Electron capture from He⁺ (n = 3) into Cl¹⁶⁺ (n = 18)

An electron in ℝ³ has H = −½Δ − 17/r_A − 2/r_B in atomic units, with A and B fixed R apart. In ξ = (r_A+r_B)/R and η = (r_B−r_A)/R, the level 19xπ of ClHe¹⁸⁺ has axial angular momentum m = 1, no node in ξ and 17 nodes in η, and 20yπ has one more in η (the names are those of the united atom). How close do their energies E come for 55 ≤ R ≤ 80?

Bounds are rounded outwards (lower ones down, upper ones up). Percentages and the tables' bounds on the gap come from the printed numbers.

A's n = 18 parabolic state with n₁ = 0, n₂ = 16 has E ≈ −0.4460 − 2/R − 864/(17R²) − 1360/R³, and B's n = 3 state with n₂ = 1 has E ≈ −2/9 − 17/R − 153/(4R²) + 153/(4R³). To order 1/R these uncertified curves meet at 15/(145/648) = 67.0, and with all their terms at 64.7. Their combinations have 16 + 1 = 17 or 18 nodes in η.

With E = −2p²/R², 2r_Ar_B(H−E) is the sum of X = −∂(ξ²−1)∂ + 1/(ξ²−1) + p²(ξ²−1) − 19Rξ on ξ > 1 and Y = −∂(1−η²)∂ + 1/(1−η²) + p²(1−η²) − 15Rη on |η| < 1. Both levels use X's lowest eigenvalue α, with Y's 18th or 19th β. Those never coincide, so 19xπ and 20yπ can't cross. As α + β grows with p and vanishes at a level, the level is above a trial energy exactly when α + β > 0 there. On Laguerre and Legendre series, X and Y are diagonal plus a sum of squares. Dropping the squares beyond a cut gives exact floors under α and β, and zeroing the coefficients beyond it gives ceilings.
At R = 63.58 and p = 31.79, 19xπ has α ≤ −1123.427 and β ≤ 1123.412, so α + β ≤ −0.015, and 20yπ has α ≥ −1123.43 and β ≥ 1123.44, so α + β ≥ 0.01. In Y, 1011(1−η²) − 953.7η crests at η = −0.47 with the value 1235.9, 112.5 above 19xπ's β ≈ 1123.4, so the electron has to tunnel from B to A.

At 63.58, cuts at N Laguerre and L Legendre terms give:
N | L | 19xπ | 20yπ | apart by at least | time
3 | 41 | [−0.685, −0.499] | [−0.609, −0.479] | overlap | 40 ms
4 | 45 | [−0.5090, −0.4999] | [−0.5002, −0.4959] | overlap | 40 ms
4 | 49 | [−0.50051, −0.49999] | [−0.50012, −0.49985] | overlap | 50 ms
4 | 53 | [−0.50013, −0.50001] | [−0.50004, −0.49998] | overlap | 60 ms
5 | 53 | [−0.5000182, −0.5000151] | [−0.4999842, −0.4999812] | 0.0000309 | 50 ms
6 | 57 | [−0.5000156, −0.5000155] | [−0.4999818, −0.4999817] | 0.0000337 | 50 ms

From 55 to 80 the two trade places. The last column has each one's probability (uncertified) of being on B's side of the crest in Y's potential.
R | 19xπ | 20yπ | gap ≤ | on B
55 | [−0.546, −0.545] | [−0.519, −0.518] | 0.028 | >0.99, 0.01
63.55 | [−0.500139, −0.500138] | [−0.500043, −0.500042] | 9.7×10⁻⁵ | 0.97, 0.03
63.57 | [−0.500052, −0.500051] | [−0.500007, −0.500006] | 4.6×10⁻⁵ | 0.82, 0.18
63.58 | [−0.50001559, −0.50001558] | [−0.49998171, −0.49998170] | 3.39×10⁻⁵ | 0.48, 0.52
63.59 | [−0.499992, −0.499991] | [−0.499946, −0.499945] | 4.7×10⁻⁵ | 0.16, 0.84
63.6 | [−0.499973, −0.499972] | [−0.499903, −0.499902] | 7.1×10⁻⁵ | 0.06, 0.94
80 | [−0.484, −0.483] | [−0.442, −0.441] | 0.043 | <0.01, >0.99

A table says nothing between its rows, but the product RE falls as R grows, by the virial theorem. So on a stretch [x, y] the gap is at least (y × 20yπ's floor at y − x × 19xπ's ceiling at x)/y. For instance,
on [73.7, 80], (73.7×0.488 − 80×0.442)/80 ≥ 0.00757;
on [69.9, 73.7], (69.9×0.491 − 73.7×0.461)/73.7 ≥ 0.00468;
on [67.5, 69.9], (67.5×0.494 − 69.9×0.474)/69.9 ≥ 0.00303;
on [63.5802, 63.5825], (63.5802×0.500014 − 63.5825×0.499974)/63.5825 ≥ 2.19×10⁻⁵;
on [63.578, 63.5802], (63.578×0.500021 − 63.5802×0.499982)/63.5802 ≥ 2.16×10⁻⁵;
on [63.5756, 63.578], (63.5756×0.50003 − 63.578×0.499988)/63.578 ≥ 2.31×10⁻⁵;
on [55.7, 59], (55.7×0.541 − 59×0.509)/59 ≥ 0.00174;
on [55, 55.7], (55×0.545 − 55.7×0.517)/55.7 ≥ 0.0211.
38 stretches prove a gap of at least 2.00×10⁻⁵, 56 stretches (4.0 s) prove 3.10×10⁻⁵, and 96 stretches (7.1 s) prove 3.33×10⁻⁵. So the least gap is in [3.33×10⁻⁵, 3.39×10⁻⁵], which fixes it to 1.8%; its top end is 0.015% of He⁺'s n = 3 binding energy.

The slopes of the two series differ by 15/R² − 25.1/R³ − 4194/R⁴ = 0.00335 at R = 63.6. With that, Landau–Zener theory (no bound) gives even odds of capture in one passage at the radial speed π(3.39×10⁻⁵)²/(2 ln 2 × 0.00335) = 7.8×10⁻⁷.